Glauber dynamics of the three-state Potts model on the kagome lattice

Every site of the kagome lattice (each site has 4 neighbours) has a colour a, b or c. A configuration's weight has a factor 1/2 per bond with equal colours. At rate 1 each site is redrawn given the rest. Bound the generator's least nonzero decay rate Δ, for all large periodic systems whose sides are multiples of 6 cells.

All bounds and ranges are rounded outwards (lower limits down, upper ones up). The percentage width comes from the printed bounds.

Dobrushin's bound. A one-site difference between two coupled copies heals at rate 1. It spreads to a neighbour no faster than its influence, the total variation by which it changes that neighbour's law. So Δ ≥ 1 − Σ influence. Throughout, outside neighbours are treated as independent, even if shared or adjacent, which only adds cases. A site's law, as one neighbour (the partner) changes, with one row for each value of its odds, up to symmetry:
other neighbours | odds a:b:c without the partner | odds if the partner is a, b, c | influence
abc | 1:1:1 | 1:2:2, 2:1:2, 2:2:1 | 1/5
aab | 1:2:4 | 1:4:8, 1:1:4, 1:2:2 | 4/15
aaa | 1:8:8 | 1:16:16, 1:4:8, 1:8:4 | 4/13
Here 1 − (4·4/13) is −3/13, so it fails.

Pairs. Minus the generator is a sum H of projectors hₓ = 1 − (conditional average over site x), which commute unless adjacent, so H² ≥ H + Σ{h,h′} over bonds. Also {h,h′} ≥ −c(h + h′), with c the two sites' maximal correlation given the rest. The largest distinct values:
their odds without each other | joint weights | c²
1:8:8, 1:8:8 | [[1,16,16], [16,64,128], [16,128,64]] | 16/169
So the largest c equals the largest influence, and this gains nothing on Dobrushin.

The coefficient of h may depend on the other sites, which h leaves alone. An exact check shows {h,h′} + ah + a′h′ ≥ 0 with these a, listed by the site's odds without its partner, for partner a, b, c:
1:8:8 → 0.244, 0.327, 0.327; 2:1:4 → 0.244, 0.217, 0.277; 2:4:1 → 0.244, 0.277, 0.217; 8:1:8 → 0.327, 0.244, 0.327; 4:1:2 → 0.277, 0.217, 0.244; 4:2:1 → 0.277, 0.244, 0.217; 8:8:1 → 0.327, 0.327, 0.244; 1:2:4 → 0.217, 0.244, 0.277; 1:4:2 → 0.217, 0.277, 0.244; 1:1:1 → 0.212, 0.212, 0.212
Over its bonds, a site's a add up, for example, to 0.327 + 3·0.217 = 0.978 amid aaab; 2·0.244 + 2·0.244 = 0.976 amid aabb; 0.277 + 0.277 + 2·0.212 = 0.978 amid aabc; 2·0.244 + 2·0.244 = 0.976 amid aacc; 0.277 + 0.277 + 2·0.212 = 0.978 amid abbc; 0.277 + 0.277 + 2·0.212 = 0.978 amid abcc; 2·0.244 + 2·0.244 = 0.976 amid bbcc. The largest possible sum is 0.978, so Δ ≥ 0.022.

Clusters. A semidefinite program shares the products in H² among the bonds and the connected sets of k sites, so that each set's Σb{h,h′} + Σah is ≥ 0 for every boundary. Then Δ ≥ 1 − Σa, summed over the sets that contain a site.
k | shapes | boundary cases | Δ ≥ (each a constant) | Δ ≥ (each a depends on the neighbours) | unknowns in the latter | seconds
2 | 1 | 55 | fails (≈ −0.23) | 0.0242 | 30 | 0.09
3 | 2 | 441 | 0.399 | 0.478 | 135 | 9
Without the positive products of non-neighbours, k = 3 gives 0.478.

Upper bound. Δ ≤ ⟨H²⟩/⟨H⟩ for any test function. Take Σεₓuₓ, with u = 1, 0, 0 on a, b, c and ε having phases in multiples of π/3 whose differences have mean cosine −1/2 (averaging over the pattern's symmetric images gives every such bond that mean). With dₓ = hₓuₓ, the ratio is 1 + 2Σ_bonds Re(ε*ε′)⟨dd′⟩/Σ_sites |ε|²⟨d²⟩. Each average lies between its extremes over all boundary conditions of a surrounding patch:
patch | ⟨d²⟩ | ⟨dd′⟩ | Δ ≤
7 sites (0.02 s) | 0.159 to 0.222 | 0.0263 to 0.0498 | 0.764
10 sites (0.07 s) | 0.166 to 0.215 | 0.0285 to 0.0459 | 0.735
12 sites (0.5 s) | 0.17 to 0.207 | 0.0291 to 0.0439 | 0.719
Per cell, the last is 1 + (−6·0.0291)/(3·0.207). So 0.478 ≤ Δ ≤ 0.719, a width of 34% of the upper bound.